Delsarte–Yudin bounds for 200 particles on the sphere S¹⁰ with the Riesz repulsion 1/r^(3/2)

N = 200 classical particles lie on the unit sphere in ℝ¹¹, and r is the chord between two. The energy E sums 1/r^(3/2) over all 19900 pairs, and E₀ is its minimum.

Bounds are rounded outwards (lower ones down, upper ones up). Gaps come from the printed bounds.

With t = x·y = 1 − r²/2, a pair has f(t) = 1/(2 − 2t)^(3/4). The zonal polynomials of S¹⁰ are P₁ = t, P₂ = (11t² − 1)/10, P₃ = (13t³ − 3t)/10, P₄ = (65t⁴ − 26t² + 1)/40, P₅ = (17t⁵ − 10t³ + t)/8, P₆ = (323t⁶ − 255t⁴ + 45t² − 1)/112, … By the addition theorem, each structure factor S_k = 1 + (1/100) Σ_pairs P_k(t) is a sum of squares. For h = Σ c_k P_k,
E = 20000 c₀ − 100 h(1) + Σ_pairs (f − h) + 100 Σ_(k≥1) c_k S_k,
so E₀ ≥ 20000 c₀ − 100 h(1) if h ≤ f and c₁, c₂, … ≥ 0.

Where should h touch f? The uniform moments are ⟨t^j⟩ = 0, 1/11, 0, 3/143, 0, 1/143, … If S₁ to S_m vanished, a particle's 199 partners would have Σ t^j = 200⟨t^j⟩ − 1 = −1, 189/11, −1, 457/143, −1, 57/143, … up to j = m. Rule m, the Gauss or Radau quadrature for these sums, puts w partners at each root t of a polynomial. As f's derivatives are nonnegative, its Hermite interpolant there is an h ≤ f. Each has c_k ≥ 0, and proves E₀ ≥ 100 Σ w f. The last column is the rule's own 1 + Σ w P_(m+1)(t), which no real configuration can make negative. All entries are calculated from the unrounded t and w.
m | polynomial | t (w) | f(t) | lower bound | S_(m+1)
1 | 199t + 1 | −0.005 (199) | 0.5924 | 11788 | −19
2 | (t + 1)(1089t − 89) | −1 (15.96), 0.082 (183.04) | 0.3536, 0.6339 | 12166 | −19
3 | 1034t² + 55t − 89 | −0.321 (92.21), 0.268 (106.79) | 0.4825, 0.7513 | 12472.7 | −2.7
4 | (t + 1)(1157t² − 68t − 89) | −1 (1.97), −0.250 (107.16), 0.308 (89.87) | 0.3536, 0.5031, 0.7839 | 12506.4 | −1.7
5 | 1599t³ + 715t² − 259t − 55 | −0.619 (14.51), −0.165 (107.94), 0.337 (76.55) | 0.4143, 0.5303, 0.8091 | 12518.74 | 1.5
At m = 6, the rule has a root outside (−1, 1). Rule 5 has S₇ = 2.1, S₈ = 0.59, S₉ = 0.38, S₁₀ = 1.2, S₁₁ = 1.2, and nothing negative up to k = 20, so by duality those degrees add nothing.

For an explicit h of degree 5, round the nodes to −0.6, −0.6, −0.2, −0.2, 0.3, 0.3 (doubled where h is tangent). Calculated unrounded and shown to 6 decimals, f's divided differences are
order 0: 0.417963, 0.417963, 0.518611, 0.518611, 0.77697, 0.77697
order 1: 0.19592, 0.25162, 0.324132, 0.516717, 0.832467
order 2: 0.139251, 0.181279, 0.385171, 0.6315
order 3: 0.10507, 0.226547, 0.492657
order 4: 0.134975, 0.295678
order 5: 0.178558
h = 0.417963 + 0.19592(t + 0.6) + 0.139251(t + 0.6)² + 0.10507(t + 0.6)²(t + 0.2) + 0.134975(t + 0.6)²(t + 0.2)² + 0.178558(t + 0.6)²(t + 0.2)²(t − 0.3)
= 0.594382 + 0.444264t + 0.39227t² + 0.392453t³ + 0.367101t⁴ + 0.178558t⁵
= 0.637745 + 0.548566 P₁ + 0.490101 P₂ + 0.382683 P₃ + 0.225908 P₄ + 0.084027 P₅.
Here f − h = (t + 0.6)²(t + 0.2)²(t − 0.3)² f⁽⁶⁾(ξ)/720 ≥ 0, h(1) = 2.36903 and E₀ ≥ 12517.9.

The best of 43 numerical descents has, numerically, 100 kinds of site, with t from −1 to 0.506. Its verified energy gives 12518.74 ≤ E₀ ≤ 12526.10. Random positions average 12753.8, so the correlation energy (the amount that the upper bound saves) is 227.7. Relative to the correlation energy, the gap is 324% at degree 1, 158% at 2, 23% at 3, 8.7% at 4 and 3.2% at 5.

Of the remaining gap of 7.36, Σ (f − h) supplies 98.0% (all shares are uncertified, and from unrounded values). Here the trial's pairs are assigned to the relaxed optimum's nearest shell in t:
r | partners, relaxed | partners, trial | share of gap
1.152 | 76.5 | 81.34 | 49.4%
1.526 | 108 | 97.98 | 18.9%
1.799 | 14.5 | 19.68 | 29.7%
The S_k supply 2.0%. Forbidding P_k at degree 5 adds the last column to the relative gap. A 0 means zero within the solvers' tolerance.
k | c_k | relaxed S_k | trial S_k | share of gap | loss
1 | 0.551 | 0 | 0 | 0% | 1500%
2 | 0.498 | 0 | 3.7×10⁻⁵ | under 0.1% | 321%
3 | 0.399 | 0 | 0 | 0% | 131%
4 | 0.245 | 0 | 0.0060 | 2.0% | 20%
5 | 0.0963 | 0 | 0 | 0% | 5.4%

No slack term can exceed the gap, so a ground state has every r ≥ 0.21 (by interval bounds on the last f − h; the trial's least is 0.994) and S₁ ≤ 7.36/(100c₁) ≤ 0.14, or |Σx| ≤ 5.3.